Counting the levels of the Cornell potential for charmonium

In the continuum in three dimensions, H = −0.625∇² + V(r), in GeV and GeV⁻¹, for two quarks of mass 1.6, with V(r) = −0.6/r + 0.15r. For E = 1.6, 1.3 and 0.9, limit the number N(ℓ) of levels below E with angular momentum ℓ, and the total Σ(2ℓ + 1)N(ℓ).

Limits and their constants are rounded outwards to the digits shown (lower ones down, upper ones up), before being turned into whole counts; bounds on q may have an extra margin. The tables' limits and the percentages come from the printed numbers.

In t = ln r, N(ℓ) counts the levels of −d²/dt² − q below −λ², where λ = ℓ + ½ and q = r²(E − V)/0.625. At E = 1.6, q = 0.08r(12 + 32r − 3r²), which peaks at r ≈ 7.3 and vanishes at 11.0. As q ≤ 50.07 ≤ 7.5², only ℓ ≤ 6 can count (Hardy). Each nodal interval needs its own share of ∫q₊^p dt, where q₊ = max(q, 0) (Bargmann for p = 1, otherwise Glaser–Martin–Grosse–Thirring):
∫q₊ dt ≈ 58.961, times 1/2, gives N ≤ 29.49/λ
∫q₊² dt ≈ 1964.7, times 3/16, gives N ≤ 368.4/λ³
∫q₊⁴ dt ≈ 3384800, times 945/8192, gives N ≤ 390500/λ⁷
∫√q₊ dt ≈ 13.501, times 2/π, gives N ≤ 8.60, as V is monotonic (Calogero–Cohn)
Solvable wells in t, with y ∝ r^b, give both limits. Morse's c + A(2y − y²) has ⌈(√A − √(λ² − c))/|b| − ½⌉ levels. A negative count means none. Interval arithmetic proves:
(a) Aimed at ℓ = 0, y = (r/7.3)² allows q ≥ 50(2y − y²), so N ≥ ⌈3.035 − λ/2⌉.
(b) Aimed at ℓ = 0, y = (r/7.3)^(3/2) allows q ≤ 0.07 + 50(2y − y²), so N ≤ ⌈4.215 − 2√(λ² − 0.07)/3⌉.
The table has the three integral limits that depend on λ, which are to be rounded down, and the lettered ones, which are to be rounded up. Then come the range that all the limits prove, Calogero and Cohn's included, and the true N from a validated node count.
ℓ | p=1 | p=2 | p=4 | (a) | (b) | proved | N
0 | 58.98 | 2950 | 50000000 | 2.78 | 3.94 | 3–4 | 4
1 | 19.7 | 110 | 22900 | 2.28 | 3.24 | 3–4 | 3
2 | 11.8 | 23.6 | 640 | 1.78 | 2.56 | 2–3 | 3
3 | 8.43 | 8.60 | 60.7 | 1.28 | 1.89 | 2 | 2
4 | 6.56 | 4.05 | 10.5 | 0.78 | 1.23 | 1–2 | 2
5 | 5.37 | 2.22 | 2.57 | 0.28 | 0.56 | 1 | 1
6 | 4.54 | 1.35 | 0.80 | −0.22 | −0.11 | 0 | 0
The total, 71, is bracketed by 3 + 9 + 10 + 14 + 9 + 11 = 56 and 4 + 12 + 15 + 14 + 18 + 11 = 74. For ℓ ≤ 6, Bargmann alone allows 387, and all the integrals 186. Numerically, as λ rises from ½, N drops at λ ≈ 1.12, 2.81, 4.53 and 6.23. These have Σλ ≈ 14.69 and Σλ³ ≈ 358.4, which are 50% and 97% of their Lieb–Thirring limits, 29.49 and 368.4.

At E = 1.3, q = 0.08r(12 + 26r − 3r²), which peaks at r ≈ 6.0 and vanishes at 9.11. As q ≤ 28.81 ≤ 5.5², only ℓ ≤ 4 can count. The integrals are about 34.573, 659.27, 375110 and 10.546, so N ≤ 17.29/λ, 123.7/λ³, 43280/λ⁷ and 6.72.
(a) Aimed at ℓ = 3, y = (r/6)² allows q ≥ −0.21 + 29(2y − y²), so N ≥ ⌈2.192 − √(λ² + 0.21)/2⌉.
(b) Aimed at ℓ = 0, y = (r/6.2)² allows q ≥ 28(2y − y²), so N ≥ ⌈2.145 − λ/2⌉.
(c) Aimed at ℓ = 0, y = (r/6)^(3/2) allows q ≤ 0.02 + 29(2y − y²), so N ≤ ⌈3.091 − 2√(λ² − 0.02)/3⌉.
ℓ | p=1 | p=2 | p=4 | (a) | (b) | (c) | proved | N
0 | 34.6 | 990 | 5540000 | 1.85 | 1.89 | 2.78 | 2–3 | 3
1 | 11.6 | 36.7 | 2540 | 1.40 | 1.39 | 2.10 | 2–3 | 2
2 | 6.92 | 7.92 | 70.91 | 0.92 | 0.89 | 1.43 | 1–2 | 2
3 | 4.94 | 2.89 | 6.73 | 0.42 | 0.39 | 0.76 | 1 | 1
4 | 3.85 | 1.36 | 1.16 | −0.07 | −0.11 | 0.10 | 0–1 | 1
The total, 35, is bracketed by 2 + 6 + 5 + 7 = 20 and 3 + 9 + 10 + 7 + 9 = 38.

At E = 0.9, q = 0.24r(4 + 6r − r²), which peaks at r ≈ 4.3 and vanishes at 6.61. As q ≤ 11.68 ≤ 3.5², only ℓ ≤ 2 can count. The integrals are about 14.700, 112.34, 10450 and 7.1559, so N ≤ 7.350/λ, 21.07/λ³, 1206/λ⁷ and 4.56.
(a) Aimed at ℓ = 0, y = (r/4.5)² allows q ≥ 11(2y − y²), so N ≥ ⌈1.158 − λ/2⌉.
(b) Aimed at ℓ = 0, y = (r/4.3)^(3/2) allows q ≤ 0.03 + 12(2y − y²), so N ≤ ⌈1.810 − 2√(λ² − 0.03)/3⌉.
ℓ | p=1 | p=2 | p=4 | (a) | (b) | proved | N
0 | 14.7 | 169 | 155000 | 0.90 | 1.50 | 1–2 | 2
1 | 4.90 | 6.25 | 70.6 | 0.40 | 0.82 | 1 | 1
2 | 2.94 | 1.35 | 1.98 | −0.10 | 0.15 | 0–1 | 1
The total, 10, is bracketed by 1 + 3 = 4 and 2 + 3 + 5 = 10.